Effective mass along ∇x from the ground state's density, in a simple cubic lattice with space group P4̄3m

In the infinite continuum, H = −∇² + (∇²√ρ)/√ρ has ground state √ρ, where

ρ = 1 − 0.15 C₁ − 0.4 C₂ + 0.8 C₃
C₁ = cos x + cos y + cos z
C₂ = cos x cos y cos z
C₃ = sin x sin y sin z

For small k along ∇x the lowest band is φ|k|². Bound φ = m/m*, which is also a mean-field condensate's superfluid fraction at this density.

Bounds are rounded outwards (lower ones down, upper ones up). Percentages come from the printed numbers.

For periodic u, the state √ρ exp(iκ(x + u)) has energy κ²J, where J = ⟨ρ|∇(x + u)|²⟩ is a mean over the cell. The best u is exact to order κ², so φ = min J. Subdividing the cell proves 0.14 ≤ ρ ≤ 1.86, so φ ≥ 0.14. By Cauchy–Schwarz, any conserved current also gives a lower bound. A uniform one gives φ ≥ 1/⟨1/ρ⟩ ≥ 0.81, and straight streamlines (Leggett) the mean of each line's harmonic mean, φ ≥ 0.87. At fixed x, ρ averages to 1 − 0.15 cos x, so the best u(x) gives the harmonic mean of that, φ ≤ 0.989.

Any u has a residual r = ∇·ρ∇(x + u), and correcting it would lower J by exactly ⟨r (−∇·ρ∇)⁻¹ r⟩. Replacing ρ there by its extremes puts the minimum between J − R/0.14 and J − R/1.86, where R = ⟨r (−∇²)⁻¹ r⟩. These 14 waves are needed, with −∇²f = tf:

wave | t | mean square
f₁ = sin x | 1 | 1/2
f₂ = cos x sin y sin z | 3 | 1/8
f₃ = sin x cos y cos z | 3 | 1/8
f₄ = sin x cos y + sin x cos z | 2 | 1/2
f₅ = sin y sin z | 2 | 1/4
f₆ = sin 2x | 4 | 1/2
f₇ = cos 2x sin y sin z | 6 | 1/8
f₈ = sin 2x cos y cos z | 6 | 1/8
f₉ = cos x sin 2y sin z + cos x sin y sin 2z | 6 | 1/4
f₁₀ = sin x cos 2y cos z + sin x cos y cos 2z | 6 | 1/4
f₁₁ = sin 2x cos 2y + sin 2x cos 2z | 8 | 1/2
f₁₂ = sin 2y sin 2z | 8 | 1/4
f₁₃ = cos 2x sin 2y sin 2z | 12 | 1/8
f₁₄ = sin 2x cos 2y cos 2z | 12 | 1/8

∇x·∇C₁ = −f₁, ∇x·∇C₂ = −f₃ and ∇x·∇C₃ = f₂. So u = 0 has r = 0.15 f₁ + 0.8 f₂ + 0.4 f₃ and R = 0.15²×(1/2)/1 + 0.8²×(1/8)/3 + 0.4²×(1/8)/3 ≈ 0.04458, giving 0.681 ≤ φ ≤ 0.977, which gains nothing from below. Next vary u in f₁, f₂ and f₃.

−∇·(C₁∇f₁) = f₄ + f₆
−∇·(C₂∇f₁) = f₈
−∇·(C₃∇f₁) = −f₇
−∇·(C₁∇f₂) = f₅ + 2 f₇ + 2 f₉
−∇·(C₂∇f₂) = (1/2) f₁₂ + (3/4) f₁₃
−∇·(C₃∇f₂) = (1/4) f₆ − (1/2) f₁₁ + (3/4) f₁₄
−∇·(C₁∇f₃) = f₄ + 2 f₈ + 2 f₁₀
−∇·(C₂∇f₃) = (1/4) f₆ + (1/2) f₁₁ + (3/4) f₁₄
−∇·(C₃∇f₃) = (1/2) f₁₂ − (3/4) f₁₃

With coefficients c₁, c₂ and c₃, J = 1 − 0.15 c₁ − 0.2 c₂ − 0.1 c₃ + 0.5 c₁² + 0.375 c₂² + 0.375 c₃². Near its minimum, u = 0.15 f₁ + 0.27 f₂ + 0.13 f₃ has J ≈ 0.9554 and
r = −0.01 f₂ + 0.01 f₃ + 0.042 f₄ + 0.0405 f₅ − 0.0185 f₆ + 0.201 f₇ + 0.099 f₈ + 0.081 f₉ + 0.039 f₁₀ + 0.134 f₁₁ + 0.002 f₁₂ + 0.159 f₁₃ − 0.123 f₁₄.
Then R ≈ 0.00362 (its largest parts being 31% from f₁₁, 23% from f₇ and 12% from f₄), so 0.929 ≤ φ ≤ 0.954. The best u has the symmetry of ∇x·∇ρ, and all such waves up to a cutoff give:

symmetrized waves in u | J ≤ | φ ≥ | φ ≤ | width/(1 − φ) | time
5 with t ≤ 3 | 0.955 | 0.932 | 0.954 | 45% | 1 ms
13 with t ≤ 6 | 0.954 | 0.939 | 0.953 | 28% | 1 ms
29 with t ≤ 12 | 0.9512 | 0.9488 | 0.9511 | 4.7% | 2 ms
65 with t ≤ 21 | 0.95080 | 0.95035 | 0.95077 | 0.85% | 2 ms
148 with t ≤ 38 | 0.950708 | 0.950663 | 0.950705 | 0.085% | 3 ms
326 with t ≤ 67 | 0.9506980 | 0.9506944 | 0.9506977 | 0.0067% | 7 ms
625 with t ≤ 105 | 0.95069708 | 0.95069686 | 0.95069706 | 0.00041% | 23 ms

So 1.05185977 ≤ m*/m ≤ 1.05186001. Second order in ρ − 1 gives 1 − 0.04458, which is provably too high, by about 9.6% of 1 − φ.

Changing the modulation gives:

ρ | second order | certified φ
1 − 0.075 C₁ − 0.2 C₂ + 0.4 C₃ | 0.9889 | [0.9886, 0.9887]
1 − 0.4 C₂ + 0.8 C₃ | 0.9667 | [0.9645, 0.9646]
1 − 0.15 C₁ + 0.8 C₃ | 0.9621 | [0.9589, 0.9590]
1 − 0.15 C₁ − 0.4 C₂ | 0.9821 | [0.9808, 0.9809]